Two-electron density-matrix bounds for triplet BeGe, (6e, 8o)

The bond length is set to 2.18 Å. H is the Coulomb Hamiltonian of 6 electrons in the 8 natural orbitals of a ³A₂ CASSCF/cc-pVDZ solution, with 15 inner orbitals (8 a₁, 1 a₂, 3 b₁, 3 b₂) kept full. This finite model is defined by its integrals in double precision, and its lower bounds say nothing about the continuum.

Orbitals (C2v labels; main atomic weights):
1 (a₁): σ; Ge 4s 80%, Be 2s 14%
2 (a₁): σ; Be 2s 48%, Ge 4p 35%
3 (b₁), 4 (b₂): Ge 4pπ
5 (a₁): nonbonding σ; Ge 4p 44%, Be 2p 29%
6 (b₁), 7 (b₂): π*; Be 2p 78%, Ge 4p 12%, non-valence 10%
8 (a₁): σ*; Be 2p 41%, Ge 4p 15%, non-valence 35%

The determinant Φ with occupations |22110000⟩ and unpaired spins up lies at −2089.8700 hartree. E is H's lowest triplet eigenvalue, in millihartree (mEh) from there, and −E will be called the correlation energy. How closely does each positivity condition bound E, and what does it forbid?

Energy bounds are rounded outwards (lower ones down, upper ones up). The gaps and percentages that follow come from the printed numbers, and are rounded down where marked ≥.

⟨H⟩ is linear in the one- and two-electron density matrices (the moments), so its minimum under conditions that every state obeys is a lower bound, here certified in interval arithmetic. The minimizing moments are called the optimum. With annihilators a, occupations n = a†a and their total N, ⟨B†B⟩ ≥ 0 for any linear combination B of monomials aa (D), a†a† (Q) or a†a (G). For aaa (T1) or a†aa (T2), the three-electron terms cancel in ⟨B†B + BB†⟩ ≥ 0. With S_z = S = 1, the sum rules are ⟨X(N↑ − 4)⟩ = ⟨X(N↓ − 2)⟩ = ⟨XS₊⟩ = 0 for X = 1 or a†a. They fix 6 ↑↑, 8 ↑↓ and 1 ↓↓ electron pairs, and 6, 24 and 15 hole pairs. The 876 distinct moments fill blocks of these sizes.
operators | A₁ | A₂ | B₁ | B₂
D, Q, ΔS_z = 0 | 24 | 8 | 16 | 16
D, Q, ΔS_z = ±1 | 8 | 4 | 8 | 8
G, ΔS_z = 0 | 48 | 16 | 32 | 32
G, ΔS_z = ±1 | 24 | 8 | 16 | 16
T1, ΔS_z = ±1/2 | 64 | 48 | 56 | 56
T1, ΔS_z = ±3/2 | 12 | 16 | 14 | 14
T2, ΔS_z = ±1/2 | 224 | 144 | 184 | 184
T2, ΔS_z = ±3/2 | 64 | 48 | 56 | 56

H couples Φ by V = 88 mEh to a function with occupations |20112000⟩ that lies Δ = 251 above it, so those two alone reach about Δ/2 − √(V² + Δ²/4) = −28. Full CI (384 ³A₂ functions) gives a state Ψ with the leading weights |22110000⟩ 0.842, |20112000⟩ 0.065, |21111000⟩ 0.022, |21101010⟩ 0.0096, |21011100⟩ 0.0096, |11111001⟩ 0.0060 and occupations 1.967, 1.774, 0.987, 0.987, 0.192, 0.037, 0.037, 0.020. Ψ proves E ≤ −76.943 and is numerically exact, so a lower bound's gap to that is its own slack. Among cheaper upper bounds, CISD (85 functions) gives −71.5, CISDT (227 functions) gives −75.17 and CISDTQ (349 functions) gives −76.897, with excitations counted by orbital occupations.

In the ladder, Pauli caps each spin orbital at one electron. An eigenvalue is the least value of a condition's mean square over B with coefficients of norm 1, and the last column has those below −10⁻⁵ of the next two conditions, at each optimum.
conditions | E ≥ | gap | gap over −E | seconds | eigenvalues
D | −1373 | 1296.057 | 1684% | 1.0 | Q −1.9, G −6.3
D+Pauli | −892 | 815.057 | 1059% | 0.9 | Q −0.90, G −3.1
DQ | −375 | 298.057 | 387% | 1.1 | G −1.0, T1 −0.36
DG | −93.97 | 17.027 | 22% | 1.2 | Q −0.031, T1 −0.037
DQG | −90.93 | 13.987 | 18% | 1.4 | T1 −0.013, T2 −0.027
DQG+T1 | −86.17 | 9.227 | 12% | 3.3 | T2 −0.012
DQG+T2 | −77.651 | 0.708 | 0.92% | 16 | –
DQG+T1+T2 | −77.651 | 0.708 | 0.92% | 16 | –

D alone lets orbital 1 [σ] hold 2.70 electrons, and Pauli closes 37% of the D gap.

The D+Pauli optimum violates Q, for example on orbitals 1, 2 [σ]. Take B₁ = a†₁↑a†₁↓ and B₂ = a†₂↑a†₂↓.
rounded mean of | Ψ | D+Pauli
B₁†B₁ = (1−n₁↑)(1−n₁↓) = 1 − n₁↑ − n₁↓ + n₁↑n₁↓ | 0.004 | 0.357
B₂†B₂ = (1−n₂↑)(1−n₂↓) = 1 − n₂↑ − n₂↓ + n₂↑n₂↓ | 0.080 | 0.191
B₁†B₂ = a₁↓a₁↑a†₂↑a†₂↓ = a†₂↑a†₂↓a₁↓a₁↑ | 0.010 | −1.049
In the last column the cross term's size exceeds the Cauchy–Schwarz limit √(0.357×0.191) = 0.261. For B = B₁ + B₂, ⟨B†B⟩ = 0.357 + 0.191 − 2×1.049 = −1.550, against 0.104 in Ψ. In all, Q closes 63% of the D+Pauli gap. Imposing this 2×2 block alone gives E ≥ −843, or 9.5% of the gain from Q. All of Q on these 2 orbitals gives E ≥ −800, or 18% of that gain.

The DQ optimum violates G, for example on orbitals 4 [Ge 4pπ] and 7 [π*]. Take B₁ = a†₇↑a₄↓ and B₂ = a†₄↑a₇↓.
rounded mean of | Ψ | DQ
B₁†B₁ = n₄↓(1−n₇↑) = n₄↓ − n₄↓n₇↑ | 0.008 | 0.000
B₂†B₂ = (1−n₄↑)n₇↓ = n₇↓ − n₄↑n₇↓ | 0.002 | −0.037
B₁†B₂ = a†₄↓a₇↑a†₄↑a₇↓ = −a†₄↑a†₄↓a₇↓a₇↑ | 0.000 | 0.157
The last column's −0.037 for B₂ is already impossible, and the cross term makes it worse. For B = B₁ − B₂, ⟨B†B⟩ = 0.000 − 0.037 − 2×0.157 = −0.351, against 0.010 in Ψ. In all, G closes 95% of the DQ gap. Imposing this 2×2 block alone gives E ≥ −373, or 0.7% of the gain from G. All of G on these 2 orbitals gives E ≥ −372, or 1.1% of that gain.

The DG optimum violates Q, for example on orbitals 3, 4 [Ge 4pπ]. For B = a†₃↑a†₄↑, B†B = (1−n₃↑)(1−n₄↑) = 1 − n₃↑ − n₄↑ + n₃↑n₄↑ has the mean 0.004 in Ψ, but −0.007 in that optimum. In all, Q closes 18% of the DG gap. Imposing this inequality alone gives E ≥ −93.93, or 1.3% of the gain from Q. All of Q on these 2 orbitals gives E ≥ −93.93, or 1.3% of that gain.

The DQG optimum violates T1, for example on orbitals 1 [σ], 3 [Ge 4pπ] and 6 [π*]. For B = a₆↑a₃↑a₁↓ (braces are anticommutators), {B†, B} = n₁↓n₃↑n₆↑ + (1−n₁↓)(1−n₃↑)(1−n₆↑) = 1 − n₁↓ − n₃↑ − n₆↑ + n₁↓n₃↑ + n₁↓n₆↑ + n₃↑n₆↑ has the mean 0.008 in Ψ, but −0.006 in that optimum. In all, T1 closes 34% of the DQG gap. Imposing this inequality alone gives E ≥ −90.89, or 0.8% of the gain from T1. All of T1 on these 3 orbitals gives E ≥ −90.88, or 1.1% of that gain.

The DQG optimum violates T2, for example on orbitals 1, 2 [σ] and 5 [nonbonding σ]. For B = a†₁↓a₅↑a₂↑, {B†, B} = (1−n₁↓)n₂↑n₅↑ + n₁↓(1−n₂↑)(1−n₅↑) = n₁↓ − n₁↓n₂↑ − n₁↓n₅↑ + n₂↑n₅↑ has the mean 0.016 in Ψ, but −0.005 in that optimum. In all, T2 closes 95% of the DQG gap. Imposing this inequality alone gives E ≥ −90.90, or 0.2% of the gain from T2. All of T2 on these 3 orbitals gives E ≥ −90.53, or 3.0% of that gain.

The DQG+T1 optimum violates T2, for example on orbitals 1, 2 [σ], 5 [nonbonding σ] and 8 [σ*]. Take B₁ = a†₅↑a₂↓a₁↓, B₂ = a†₈↑a₅↓a₂↓ and B₃ = a†₂↑a₂↓a₁↓.
rounded mean of | Ψ | DQG+T1
{B₁†, B₁} = n₁↓n₂↓(1−n₅↑) + (1−n₁↓)(1−n₂↓)n₅↑ = n₅↑ + n₁↓n₂↓ − n₁↓n₅↑ − n₂↓n₅↑ | 0.8490 | 0.8115
{B₂†, B₂} = n₂↓n₅↓(1−n₈↑) + (1−n₂↓)(1−n₅↓)n₈↑ | 0.0063 | 0.0060
{B₃†, B₃} = n₁↓(1−n₂↑)n₂↓ + (1−n₁↓)n₂↑(1−n₂↓) | 0.0138 | 0.0049
{B₁†, B₂} = −[n₂↓ + (1−n₂↓)]a†₁↓a†₈↑a₅↓a₅↑ = −a†₁↓a†₈↑a₅↓a₅↑ | 0.0021 | 0.0023
{B₁†, B₃} = −[n₁↓n₂↓ − (1−n₁↓)(1−n₂↓)]a†₂↑a₅↑ = (1 − n₁↓ − n₂↓)a†₂↑a₅↑ | −0.0631 | −0.0637
{B₂†, B₃} = −[n₂↓ + (1−n₂↓)]a†₂↑a†₅↓a₈↑a₁↓ = −a†₂↑a†₅↓a₈↑a₁↓ | 0.0035 | 0.0041
For B = B₁ − 5B₂ + 9B₃, the last column gives ⟨B†B + BB†⟩ = 0.8115 + 25×0.0060 + 81×0.0049 − 10×0.0023 − 18×0.0637 − 90×0.0041 = −0.1802, against 0.6525 in Ψ. In all, T2 closes 92% of the DQG+T1 gap. Imposing this 3×3 block alone gives E ≥ −86.15, or 0.2% of the gain from T2. All of T2 on these 4 orbitals gives E ≥ −85.76, or 4.8% of that gain.

The optima's moments, here and above, are uncertified. In this selection, n with no arrow counts both spins, and S is an orbital's spin.
rounded mean of | Ψ | DQG+T1+T2 | DQG+T1 | DQG | DQ
n₁ | 1.967 | 1.965 | 1.954 | 1.946 | 1.564
n₂ | 1.774 | 1.769 | 1.738 | 1.732 | 1.259
n₃, n₄ | 0.987 | 0.985 | 0.971 | 0.965 | 0.834
n₅ | 0.192 | 0.198 | 0.255 | 0.272 | 0.623
n₆, n₇ | 0.037 | 0.038 | 0.043 | 0.044 | 0.330
n₈ | 0.020 | 0.021 | 0.026 | 0.030 | 0.226
a†₅↑a†₅↓a₂↓a₂↑ | −0.237 | −0.237 | −0.234 | −0.241 | −0.116
a†₆↑a†₆↓a₂↓a₂↑ | −0.066 | −0.067 | −0.073 | −0.073 | −0.175
a†₈↑a†₈↓a₁↓a₁↑ | −0.030 | −0.031 | −0.046 | −0.054 | 0.003
S₃·S₄ | 0.239 | 0.238 | 0.222 | 0.217 | 0.126
S₁·S₂ | −0.009 | −0.009 | −0.010 | −0.007 | 0.126

So −77.651 ≤ E ≤ −76.943. CISD provably holds at least 71.5/90.93 ≥ 78.6% of the correlation energy by DQG, and 71.5/77.651 ≥ 92.0% by DQG+T1+T2.